Ising triangular-lattice fragment of five spins with a uniform cavity mode

With Pauli matrices X, Y, Z, and no cut-off on the quanta, whose energy is the unit,
H = h + a†a + gV(a + a†), g = 0.5,
h = 0.25(X₁ + X₂ + X₃ + X₄ + X₅) + Z₁Z₂ + Z₂Z₃ + Z₂Z₅ + Z₃Z₄ + Z₃Z₅ + Z₄Z₅,
V = Z₁ + Z₂ + Z₃ + Z₄ + Z₅.
Enclose the lowest energy E.

Bounds are rounded outwards (lower ones down, upper ones up). Gaps come from the printed numbers.

h has the lowest level −4.121. With |A|² = A†A, dropping |a + gV|² leaves h − 0.25V² ≥ −4.396, where
V² = 5 + 2(Z₁Z₂ + Z₁Z₃ + Z₁Z₄ + Z₁Z₅ + Z₂Z₃ + Z₂Z₄ + Z₂Z₅ + Z₃Z₄ + Z₃Z₅ + Z₄Z₅).
The bound ignores the commutators
C = [h, V] = −0.5i(Y₁ + Y₂ + Y₃ + Y₄ + Y₅),
D = [V, C] = −X₁ − X₂ − X₃ − X₄ − X₅,
C†C = 1.25 + 0.5(Y₁Y₂ + Y₁Y₃ + Y₁Y₄ + Y₁Y₅ + Y₂Y₃ + Y₂Y₄ + Y₂Y₅ + Y₃Y₄ + Y₃Y₅ + Y₄Y₅).

Eigenstates have ⟨[H, Va]⟩ = ⟨(C − V)a − gV²⟩ = 0. Adding cg times this and its adjoint turns the square into |a + g(1 − c)V − gcC|², and leaves h − g²[(1 + c²)V² − c(1 − c)D + c²C†C]. Its lowest level, a lower bound on E for any c, is at least −4.383 at c = 0.05, −4.376 at 0.1, −4.374 at 0.15, −4.376 at 0.2 and −4.383 at 0.25 (near the best of eleven values tried, 10 ms in all). For c = 0.15 the operator is
h − 0.255625V² + 0.031875D − 0.005625C†C = −1.28515625 + 0.218125(X₁ + X₂ + X₃ + X₄ + X₅) − 0.0028125(Y₁Y₂ + Y₁Y₃ + Y₁Y₄ + Y₁Y₅ + Y₂Y₃ + Y₂Y₄ + Y₂Y₅ + Y₃Y₄ + Y₃Y₅ + Y₄Y₅) + 0.48875(Z₁Z₂ + Z₂Z₃ + Z₂Z₅ + Z₃Z₄ + Z₃Z₅ + Z₄Z₅) − 0.51125(Z₁Z₃ + Z₁Z₄ + Z₁Z₅ + Z₂Z₄).

The adiabatic bound works with the coordinate q = (a + a†)/2 instead. The zero-point energy of an oscillator of frequency κ gives a†a ≥ (1 − κ²)q² − (1 − κ)/2, and what is left can be minimized at each q. The lowest level of h + qV is concave in q, so it lies above its chords, and its slope is at most 5 in size. At q = 0, ±0.4, …, ±3.2 it is at least −4.122, −4.5, −4.894, −5.301, −5.736, −6.354, −7.469, −8.762, −10.328. With κ = 0.55 the worst piece is −4.106 − 0.985q + 0.6975q² − 0.225, at q ≈ 0.706, so E ≥ −4.679. A finer and wider grid gives −4.678 at κ = 0.55, and a coherent state at q = 0.5 gives E ≤ −4.346.

Ritz gives −4.314 with 1 quantum, −4.3507 with 2, −4.35665 with 4 and −4.3567550 with 8. From below, E ≥ x if every 32×32 pivot Fₙ = h + n − x − (n + 1)g²VFₙ₊₁⁻¹V is positive, where a completed square shows Fₙ ≥ n/2 for large n. With that and Ritz at 32 quanta, E is in [−4.3567552, −4.3567551] (80 ms). Relative to the shift from h's level (≈ 0.236) the gaps are 17% (square), 7.3% (commutator) and 136% (adiabatic).

uncertified means | h | V² | D | C†C
lowest level at c = 0 | −4.10 | 1.18 | 1.20 | 1.28
at c = 0.15 | −4.11 | 1.14 | 1.04 | 1.28
Ritz state, with ⟨a†a⟩ ≈ 0.24 | −4.10 | 1.10 | 0.87 | 1.32

As g varies, with the lower bounds on the left:
g | square | commutator (c) | adiabatic (κ) | E | coherent state
0.125 | −4.138 | −4.137 (0.15) | −4.241 (0.88) | [−4.136, −4.135] | −4.133
0.25 | −4.188 | −4.183 (0.15) | −4.372 (0.75) | [−4.179, −4.178] | −4.173
0.375 | −4.272 | −4.261 (0.15) | −4.516 (0.65) | [−4.252, −4.251] | −4.242
0.5 | −4.396 | −4.374 (0.15) | −4.678 (0.55) | [−4.357, −4.356] | −4.346
0.75 | −8.147 | −8.145 (0.01) | −8.614 (0) | [−8.118, −8.117] | −8.113
1 | −19.029 | −19.029 (0) | −19.521 (0) | [−19.022, −19.021] | −19.020